Three quarks of masses 8, 8 and 15 with linear forces alone

In the 3D continuum (ħ = 1), with no exchange symmetry imposed, H = p₁²/16 + p₂²/16 + p₃²/30 + Σ rᵢⱼ. Bound the lowest energy E at zero total momentum.

Final and intermediate bounds are rounded outwards (lower ones down, upper ones up), with their coefficients rounded in the safe direction. Gaps come from the printed numbers.

1. Sharing the kinetic energy. Each of these momenta is conjugate to its pair's separation, and is squared using p₁ + p₂ + p₃ = 0:
k₁₂ = p₁/2 − p₂/2, k₁₂² = p₁²/2 + p₂²/2 − p₃²/4
k₁₃ = 0.6p₁ − 0.4p₃, k₁₃² = 0.6p₁² − 0.24p₂² + 0.4p₃²
k₂₃ = 0.6p₂ − 0.4p₃, k₂₃² = −0.24p₁² + 0.6p₂² + 0.4p₃²
The kinetic energy is at least 0.0776k₁₂² + 0.0658k₁₃² + 0.0658k₂₃², term by term:
p₁²: (1/2)·0.0776 + 0.6·0.0658 − 0.24·0.0658 ≤ 1/16
p₂²: (1/2)·0.0776 − 0.24·0.0658 + 0.6·0.0658 ≤ 1/16
p₃²: −(1/4)·0.0776 + 0.4·0.0658 + 0.4·0.0658 ≤ 1/30

2. The pairs. H is at least the sum of three pair Hamiltonians, each its ak² plus its potential. If φu > 0 and Q = r(h − ε)(φu)/φ ≥ 0, then h ≥ ε, by Barta's inequality. The polynomial u is the series solution of Q = 0, cut off and rounded down.
As 0.0776 ≥ 1/12.9, pair 12 is at least h/12.9, with h = −∇² + 12.9r.
ε = 12.5, φ = exp(−4.5r): Q = −ru″ − (2 − 9r)u′ + (9 − 32.75r + 12.9r²)u.
Then u = 1 + 4.5r + 8.04r² + 6.88r³ gives Q ≥ 0.01r + 0.045r² + 42.42r³ − 121.7r⁴ + 88.75r⁵ ≥ 0, as 121.7² ≤ 4·42.42·88.75.
As 0.0658 ≥ 1/15.2, pairs 13 and 23 are each at least h/15.2, with h = −∇² + 15.2r.
ε = 14.12, φ = exp(−5.4r): Q = −ru″ − (2 − 10.8r)u′ + (10.8 − 43.28r + 15.2r²)u.
Then u = 1 + 5.4r + 12.22r² + 14.78r³ + 9.584r⁴ gives Q ≥ 0.04r + 0.056r² + 0.0144r³ + 63.601r⁴ − 190.14r⁵ + 145.67r⁶ ≥ 0, as 190.14² ≤ 4·63.601·145.67.
So E ≥ 12.5/12.9 + 14.12/15.2 + 14.12/15.2 ≥ 2.826.

3. A Gaussian. Take ψ = exp(−(2r₁₂² + 3r₁₃² + 3r₂₃²)/2), and read its coefficients as conductances, with Laplacian
L = [5, −2, −3; −2, 5, −3; −3, −3, 6].
With node 3 grounded, its inverse is [5, 2; 2, 5]/21.
The resistances Rᵢⱼ are 6 (12), 5 (13) and 5 (23), over 21. Each component of rᵢⱼ has the variance Rᵢⱼ/2, so ⟨r⟩ = 2√(R/π) and ⟨1/r⟩ = 2/√(πR), while ⟨pᵢ²⟩ = 3Lᵢᵢ/2. The kinetic energy is (3/4)(5/8 + 5/8 + 6/15) = 1.2375, and Σ⟨r⟩ = 2(√6 + √5 + √5)/√(21π) ≤ 1.7044.

4. The upper bound. Stretching that state by t gives ⟨H⟩ ≤ 1.2375/t² + 1.7044t. At t = 1.13, E ≤ 2.896.

Result: 2.826 ≤ E ≤ 2.896. The gap is 7.2% of the trial state's kinetic energy, 1.2375/1.13² ≈ 0.969. Exact pair levels, which guided each ε, would give 2.885, and a basis of Gaussians gives 2.889 (both uncertified).

Second case. With no exchange symmetry imposed, H = p₁²/16 + p₂²/16 + p₃²/30 + Σ (rᵢⱼ − 1/(10rᵢⱼ)).

1. Sharing the kinetic energy. As in the last case.

2. The pairs.
As 0.0776 ≥ 1/12.9, pair 12 is at least h/12.9, with h = −∇² − 1.29/r + 12.9r.
ε = 9.90, φ = exp(−4.8r): Q = −ru″ − (2 − 9.6r)u′ + (8.31 − 32.94r + 12.9r²)u.
Then u = 1 + 4.15r + 6.89r² + 5.47r³ gives Q ≥ 0.01 + 0.0465r + 0.1029r² + 29.57r³ − 91.31r⁴ + 70.56r⁵ ≥ 0, as 91.31² ≤ 4·29.57·70.56.
As 0.0658 ≥ 1/15.2, pairs 13 and 23 are each at least h/15.2, with h = −∇² − 1.52/r + 15.2r.
ε = 10.68, φ = exp(−5.1r): Q = −ru″ − (2 − 10.2r)u′ + (8.68 − 36.69r + 15.2r²)u.
Then u = 1 + 4.34r + 7.54r² + 6.26r³ gives Q ≥ 0.0092r + 0.1086r² + 35.21r³ − 115.1r⁴ + 95.15r⁵ ≥ 0, as 115.1² ≤ 4·35.21·95.15.
So E ≥ 9.90/12.9 + 10.68/15.2 + 10.68/15.2 ≥ 2.172.

3. A Gaussian. Take ψ = exp(−(2r₁₂² + 3r₁₃² + 3r₂₃²)/2), and read its coefficients as conductances, with Laplacian
L = [5, −2, −3; −2, 5, −3; −3, −3, 6].
With node 3 grounded, its inverse is [5, 2; 2, 5]/21.
The resistances Rᵢⱼ are 6 (12), 5 (13) and 5 (23), over 21. The kinetic energy is (3/4)(5/8 + 5/8 + 6/15) = 1.2375, Σ⟨1/r⟩ = 2√(21/π)·(1/√6 + 1/√5 + 1/√5) ≥ 6.7359, and Σ⟨r⟩ = 2(√6 + √5 + √5)/√(21π) ≤ 1.7044.

4. The upper bound. Stretching that state by t gives ⟨H⟩ ≤ 1.2375/t² + 1.7044t − 0.67359/t. At t = 1, E ≤ 2.269.

Result: 2.172 ≤ E ≤ 2.269. The gap is 7.8% of the trial state's kinetic energy, 1.2375/1² ≈ 1.24. Exact pair levels would give 2.232, and a basis of Gaussians gives 2.243 (both uncertified).